Beyond T2 with three-electron density matrices: cyclic ozone (O₃), (6e, 6o)

The model geometry is D3h, with these bond lengths in Å: O1–O2, O1–O3, O2–O3 1.40. H is the Coulomb Hamiltonian of 6 electrons in the 6 natural orbitals of a ¹A₁ CASSCF/cc-pVDZ solution, with 9 inner orbitals (4 a₁, 1 a₂, 2 b₁, 2 b₂) kept full. This finite model is defined by its integrals in double precision, and its lower bounds say nothing about the continuum.

Orbitals (C2v labels; main atomic weights):
1 (a₁): σ(O–O); O 2p 97%
2 (a₁): σ(O2–O3); O2/O3 2p 84%, O1 2p 15%
3 (b₂): σ(O1–O2, O1–O3); O1 2p 51%, O2/O3 2p 48%
4 (b₂): σ*(O–O); O 2p 99%
5 (a₁): σ*(O1–O2, O1–O3); O1 2p 44%, O2/O3 2p 39%
6 (b₂): σ*(O2–O3); O2/O3 2p 72%, O2/O3 2s 12%

The determinant Φ with occupations |222000⟩ lies at −224.2530 hartree. E is H's lowest singlet eigenvalue, in millihartree (mEh) from there, and −E will be called the correlation energy. How much of the gap that the two-electron conditions leave do the four three-electron conditions close, and which of them matter?

Energy bounds are rounded outwards (lower ones down, upper ones up). The gaps and percentages that follow come from the printed numbers, except the last sentence's shares, which are rounded to add up to 100%.

⟨H⟩ is linear in the one- and two-electron density matrices (the moments), so its minimum under conditions that every state obeys is a lower bound, here certified in interval arithmetic. The minimizing moments are called the optimum. With annihilators a, occupations n = a†a and their total N, ⟨B†B⟩ ≥ 0 for any linear combination B of monomials aa (D), a†a† (Q) or a†a (G). For aaa (T1) or a†aa (T2), the three-electron terms cancel in ⟨B†B + BB†⟩ ≥ 0. The moments are spin-invariant, and obey the sum rules ⟨X(N − 6)⟩ = ⟨XS_z⟩ = 0 for X = 1 or a†a.

Full CI (92 ¹A₁ functions) gives a state Ψ with the leading weights |222000⟩ 0.893, |211110⟩ 0.013, |220200⟩ 0.011, |202200⟩ 0.011, |121110⟩ 0.011, |112101⟩ 0.011. Ψ proves E ≤ −179.5363 and is numerically exact, so a lower bound's gap to that is its own slack. With two-electron moments alone:
conditions | E ≥ | gap | gap over −E | seconds
DQG | −193.83 | 14.2937 | 8.0% | 0.2
DQG+T1 | −185.75 | 6.2137 | 3.5% | 0.3
DQG+T1+T2 | −181.406 | 1.8697 | 1.0% | 1.2

T1 and T2 each ask only that a sum of two squares be positive. With three-electron moments as further unknowns, each square can be held positive alone: ⟨B†B⟩ ≥ 0 for B of type aaa (D3) and a†a†a† (Q3), which add up to T1, and a†aa (E3) and a†a†a (F3), which add up to T2. The sum rules, now also with X = a†a†aa, tie the 20 electron triples to the 15 pairs. The unknowns grow from 201 to 1,571, and the new conditions are matrices of these sizes, by spatial symmetry.
operators | a₁ | b₂
D3, Q3, spin 1/2 | 35 | 35
D3, Q3, spin 3/2 | 10 | 10
E3, F3, spin 1/2 | 108 | 108
E3, F3, spin 3/2 | 45 | 45

Each line below adds some of them to DQG+T1+T2. An eigenvalue is the least value of a condition's mean square over B with coefficients of norm 1, and the last column has those below −10⁻⁵ of the conditions left out, at the optimum found. That optimum is uncertified. Its three-electron moments do not enter ⟨H⟩ and need not be unique, so one violated inequality can sometimes be mended at no cost, even where the whole condition cannot.
added | E ≥ | gap over −E | share of the DQG+T1+T2 gap closed | seconds | eigenvalues
D3 and Q3 | −181.406 | 1.0% | 0% | 7.5 | E3 −0.0093, F3 −0.0079
E3 | −179.821 | 0.16% | 85% | 10 | D3 −0.00003, Q3 −0.00062, F3 −0.0016
F3 | −179.815 | 0.16% | 85% | 11 | D3 −0.00041, Q3 −0.00004, E3 −0.00084
E3 and F3 | −179.6692 | 0.074% | 93% | 9.8 | D3 −0.00001
all four | −179.6681 | 0.073% | 93% | 13 | –

With D3 and Q3, the optimum violates E3, for example on orbitals 1 [σ(O–O)], 2 [σ(O2–O3)], 3 [σ(O1–O2, O1–O3)], 5 [σ*(O1–O2, O1–O3)] and 6 [σ*(O2–O3)]. Take B₁ = a†₆↓a₂↑a₁↑, B₂ = a†₅↓a₃↑a₁↑, B₃ = a†₃↓a₅↑a₁↑ and B₄ = a†₂↓a₆↑a₁↑.
rounded mean of | Ψ | optimum
B₁†B₁ = n₁↑n₂↑(1−n₆↓) = n₁↑n₂↑ − n₁↑n₂↑n₆↓ | 0.92371 | 0.92137
B₂†B₂ = n₁↑n₃↑(1−n₅↓) | 0.92371 | 0.92137
B₃†B₃ = n₁↑(1−n₃↓)n₅↑ | 0.00624 | 0.00620
B₄†B₄ = n₁↑(1−n₂↓)n₆↑ | 0.00624 | 0.00620
B₁†B₂ = −n₁↑a†₂↑a†₅↓a₆↓a₃↑ | 0.00015 | −0.00064
B₁†B₃ = −n₁↑a†₂↑a†₃↓a₆↓a₅↑ | 0.01789 | 0.01826
B₁†B₄ = −n₁↑a†₂↑a†₂↓a₆↓a₆↑ | 0.04537 | 0.04590
B₂†B₃ = −n₁↑a†₃↑a†₃↓a₅↓a₅↑ | 0.04537 | 0.04590
B₂†B₄ = −n₁↑a†₂↓a†₃↑a₆↑a₅↓ | 0.01789 | 0.01826
B₃†B₄ = −n₁↑a†₂↓a†₅↑a₆↑a₃↓ | −0.00157 | −0.00220
For B = B₁ + B₂ − 12B₃ − 12B₄, the last column gives ⟨B†B⟩ = 0.92137 + 0.92137 + 144×0.00620 + 144×0.00620 − 2×0.00064 − 24×0.01826 − 24×0.04590 − 24×0.04590 − 24×0.01826 − 288×0.00220 = −0.08622, against 0.15620 in Ψ. T2 lets this pass, because the optimum's ⟨BB†⟩ is about 4.0, which makes up for it. Imposing this 4×4 block alone gains next to nothing.

With E3, the optimum violates F3, for example on orbitals 1 [σ(O–O)], 2 [σ(O2–O3)], 4 [σ*(O–O)], 5 [σ*(O1–O2, O1–O3)] and 6 [σ*(O2–O3)]. Take B₁ = a†₆↑a†₆↓a₂↓, B₂ = a†₅↑a†₅↓a₂↓, B₃ = a†₄↑a†₄↓a₂↓ and B₄ = a†₁↑a†₁↓a₂↓.
rounded mean of | Ψ | optimum
B₁†B₁ = n₂↓(1−n₆↑)(1−n₆↓) = n₂↓ − n₂↓n₆↑ − n₂↓n₆↓ + n₂↓n₆↑n₆↓ | 0.93048 | 0.92995
B₂†B₂ = n₂↓(1−n₅↑)(1−n₅↓) | 0.92433 | 0.92379
B₃†B₃ = n₂↓(1−n₄↑)(1−n₄↓) | 0.91782 | 0.91736
B₄†B₄ = (1−n₁↑)(1−n₁↓)n₂↓ | 0.00966 | 0.00927
B₁†B₂ = n₂↓a†₅↑a†₅↓a₆↓a₆↑ | 0.00437 | 0.00457
B₁†B₃ = n₂↓a†₄↑a†₄↓a₆↓a₆↑ | 0.00501 | 0.00512
B₁†B₄ = n₂↓a†₁↑a†₁↓a₆↓a₆↑ | −0.06452 | −0.06514
B₂†B₃ = n₂↓a†₄↑a†₄↓a₅↓a₅↑ | 0.00551 | 0.00560
B₂†B₄ = n₂↓a†₁↑a†₁↓a₅↓a₅↑ | −0.06548 | −0.06634
B₃†B₄ = n₂↓a†₁↑a†₁↓a₄↓a₄↑ | −0.01105 | −0.01111
For B = 4B₁ + 4B₂ + B₃ + 56B₄, the last column gives ⟨B†B⟩ = 16×0.92995 + 16×0.92379 + 0.91736 + 3136×0.00927 + 32×0.00457 + 8×0.00512 − 448×0.06514 + 8×0.00560 − 448×0.06634 − 112×0.01111 = −0.26744, against 1.63494 in Ψ. T2 lets this pass, because the optimum's ⟨BB†⟩ is about 91, which makes up for it. Imposing this 4×4 block alone gains next to nothing.

The optima can be compared with Ψ. In this selection, n with no arrow counts both spins, and S is an orbital's spin.
rounded mean of | Ψ | all four | DQG+T1+T2 | DQG
n₁ | 1.941 | 1.941 | 1.939 | 1.936
n₂, n₃ | 1.919 | 1.918 | 1.916 | 1.905
n₄ | 0.098 | 0.098 | 0.100 | 0.112
n₅, n₆ | 0.062 | 0.062 | 0.064 | 0.070
a†₄↑a†₄↓a₂↓a₂↑ | −0.105 | −0.105 | −0.105 | −0.127
a†₅↑a†₅↓a₁↓a₁↑ | −0.068 | −0.068 | −0.070 | −0.105
a†₆↑a†₆↓a₂↓a₂↑ | −0.047 | −0.047 | −0.047 | −0.041
S₄·S₅ | −0.013 | −0.014 | −0.014 | −0.010
S₁·S₂ | −0.009 | −0.009 | −0.010 | −0.001

So −179.6681 ≤ E ≤ −179.5363. The three-electron conditions divide the gap by about 1.8697/0.1318 = 14, for 11 times the run time. What is left is the sum of the certificate's squares in Ψ. In the one found, before rounding, E3 holds 54%, F3 holds 43% and the others 3%.